Contact forces on a line: energy bounds for ABC with masses 2 : 1 : 1

Particles on a continuous line, at zero total momentum, have H = Σpᵢ²/2mᵢ − Σgᵢⱼ δ(xᵢ − xⱼ), with ħ = 1, masses m_A = 2, m_B = 1 and m_C = 1, and couplings g_AC = 1, g_BC = 3 and g_AB = 1, 2 or 5. Bound the bottom E of the spectrum of ABC, and test its stability.

Bounds given as decimals are rounded outwards (lower ones down, upper ones up), and decimal values of ε down. Percentages come from the printed numbers.

Pairs. If the kinetic energy is shared out as Σaᵢⱼpᵢⱼ², with pᵢⱼ conjugate to xᵢ − xⱼ, each attractive pair contributes at least −g²/4a. With μ the reduced mass, the naive a = 1/(4μ) drops the pairs' overall motion, and Hall and Post's a = (mᵢ + mⱼ)/(2μΣm) does not. Their optimized version also mixes spectators' momenta into each pᵢⱼ (particles are numbered alphabetically). Percentages are gaps to the best upper bound, relative to its size.
For g_AB = 1, the attractive pairs AB, AC and BC get a = (3/8, 3/8, 1/2) and E ≥ −2/3 − 2/3 − 9/2 = −35/6 (65%), or a = (9/16, 9/16, 1/2) and E ≥ −4/9 − 4/9 − 9/2 = −97/18 (52%). With p₁₂ = (p₁ − p₂)/2 − (1/6)p₃, p₁₃ = (p₁ − p₃)/2 − (1/6)p₂ and p₂₃ = (p₂ − p₃)/2, the shares can be a = (0.3600, 0.3600, 0.9200), rounded down, and E ≥ −3.835 (8.5%).
For g_AB = 2, the attractive pairs AB, AC and BC get a = (3/8, 3/8, 1/2) and E ≥ −8/3 − 2/3 − 9/2 = −47/6 (59%), or a = (9/16, 9/16, 1/2) and E ≥ −16/9 − 4/9 − 9/2 = −121/18 (36%). With p₁₂ = (p₁ − p₂)/2 − (1/12)p₃, p₁₃ = (p₁ − p₃)/2 and p₂₃ = (p₂ − p₃)/2 + (1/12)p₁, the shares can be a = (0.5338, 0.2837, 0.8363), rounded down, and E ≥ −5.445 (10%).
For g_AB = 5, the attractive pairs AB, AC and BC get a = (3/8, 3/8, 1/2) and E ≥ −50/3 − 2/3 − 9/2 = −131/6 (73%), or a = (9/16, 9/16, 1/2) and E ≥ −100/9 − 4/9 − 9/2 = −289/18 (27%). With p₁₂ = (p₁ − p₂)/2 + (1/24)p₃, p₁₃ = (p₁ − p₃)/2 + (8/27)p₂ and p₂₃ = (p₂ − p₃)/2 + (15/56)p₁, the shares can be a = (0.7056, 0.2143, 0.6570), rounded down, and E ≥ −13.45 (6.3%).

Orderings. Cut space into the orderings of the particles, and split each contact's g into shares y and y′ for the two orderings that meet there. In one ordering, give the particles numbers u that step up by y from left to right. Completing the squares |∂ᵢΨ + 2mᵢuᵢΨ|², with Σmu shifted to 0, absorbs those shares and leaves the energy ε = −2[Σmu² − (Σmu)²/Σm], so E ≥ min ε. One choice is y = g/2. Another is Barta's, 2mᵢuᵢ = −∂ᵢ ln ψ for ψ = exp(−Σκᵢⱼ|xᵢ − xⱼ|) with κ = μg, and then ε is ψ's local energy. Mirror images are counted together.
For g_AB = 1, κ = 2/3 (AB), 2/3 (AC) and 3/2 (BC).
ordering | ε for y = g/2 | 2mu from ψ | its ε
ABC | −43/8 | −4/3, −5/6, 13/6 | −113/36
ACB | −43/8 | −4/3, −5/6, 13/6 | −113/36
BAC | −1 | −13/6, 0, 13/6 | −169/36
Halving is limited by ABC, where u = (0, 1/2, 2) and E ≥ −2[17/4 − (5/2)²/4] = −43/8 (52%). Barta's choice is limited by BAC, and gives E ≥ −169/36 (33%).
For g_AB = 2, κ = 4/3 (AB), 2/3 (AC) and 3/2 (BC).
ordering | ε for y = g/2 | 2mu from ψ | its ε
ABC | −67/8 | −2, −1/6, 13/6 | −121/36
ACB | −43/8 | −2, −5/6, 17/6 | −193/36
BAC | −19/8 | −17/6, 2/3, 13/6 | −233/36
Halving is limited by ABC, where u = (0, 1, 5/2) and E ≥ −2[29/4 − (7/2)²/4] = −67/8 (70%). Barta's choice is limited by BAC, and gives E ≥ −233/36 (31%).
For g_AB = 5, κ = 10/3 (AB), 2/3 (AC) and 3/2 (BC).
ordering | ε for y = g/2 | 2mu from ψ | its ε
ABC | −187/8 | −4, 11/6, 13/6 | −289/36
ACB | −43/8 | −4, −5/6, 29/6 | −577/36
BAC | −11 | −29/6, 8/3, 13/6 | −569/36
Halving is limited by ABC, where u = (0, 5/2, 4) and E ≥ −2[89/4 − (13/2)²/4] = −187/8 (85%). Barta's choice is limited by ACB, and gives E ≥ −577/36 (27%).

Best shares. Maximizing min ε, with y + y′ ≥ g at each contact, is a convex problem, whose solution is rounded here. The last column compares its multipliers with the orderings' probabilities in the best one-term trial state, each rounded so that they add up to 1. For g_AB = 1:
ordering | y | ε | probability
ABC | 0.06, 1.5 | −3.563 | 0.350 / 0.373
ACB | 0.06, 1.5 | −3.563 | 0.350 / 0.373
BAC | 0.94, 0.94 | −3.535 | 0.300 / 0.254
So E ≥ −3.563, and with six decimals in y, E ≥ −3.554 (0.51%, 0.05 s).
For g_AB = 2:
ordering | y | ε | probability
ABC | 0.618, 1.313 | −4.973 | 0.336 / 0.375
ACB | 0.188, 1.687 | −4.974 | 0.319 / 0.319
BAC | 1.382, 0.812 | −4.977 | 0.345 / 0.306
So E ≥ −4.977, and with six decimals in y, E ≥ −4.975 (0.85%, 0.02 s).
For g_AB = 5:
ordering | y | ε | probability
ABC | 2.28, 0.46 | −12.82 | 0.351 / 0.407
ACB | 0.51, 2.54 | −12.79 | 0.241 / 0.212
BAC | 2.72, 0.49 | −12.80 | 0.408 / 0.381
So E ≥ −12.82, and with six decimals in y, E ≥ −12.80 (1.2%, 0.02 s).

Upper bounds. The state exp(−Σ c × gap between neighbours) is continuous if each rate c depends only on the two groups that the gap separates, and an ordering then has weight Π1/c, as does its mirror image.
For g_AB = 1, ψ has c = 4/3 (A|BC), 13/6 (B|AC) and 13/6 (C|AB), and the weighted mean of its ε gives E ≤ −3.504. Rates (1.5, 2.2, 2.2) give −3.521, and a sum of six such terms gives −3.536 (1.2 s).
For g_AB = 2, ψ has c = 2 (A|BC), 17/6 (B|AC) and 13/6 (C|AB), and the weighted mean of its ε gives E ≤ −409/84. Rates (2.2, 2.7, 2.3) give −4.908, and a sum of six such terms gives −4.933 (0.8 s).
For g_AB = 5, ψ has c = 4 (A|BC), 29/6 (B|AC) and 13/6 (C|AB), and the weighted mean of its ε gives E ≤ −547/44. Rates (4.3, 4.6, 2.4) give −12.58, and a sum of six such terms gives −12.65 (1.1 s).

Result. The same method bounds the fragments, whose energies are the break-up thresholds. For g_AB = 1, −3.554 ≤ E ≤ −3.536. The thresholds obey E(BC) ≥ −9/4, E(AB) ≥ −1/3 and E(AC) ≥ −1/3, so ABC is stable by at least 1.2. For g_AB = 2, −4.975 ≤ E ≤ −4.933. The thresholds obey E(BC) ≥ −9/4, E(AB) ≥ −4/3 and E(AC) ≥ −1/3, so ABC is stable by at least 2.6. For g_AB = 5, −12.80 ≤ E ≤ −12.65. The thresholds obey E(AB) ≥ −25/3, E(BC) ≥ −9/4 and E(AC) ≥ −1/3, so ABC is stable by at least 4.3.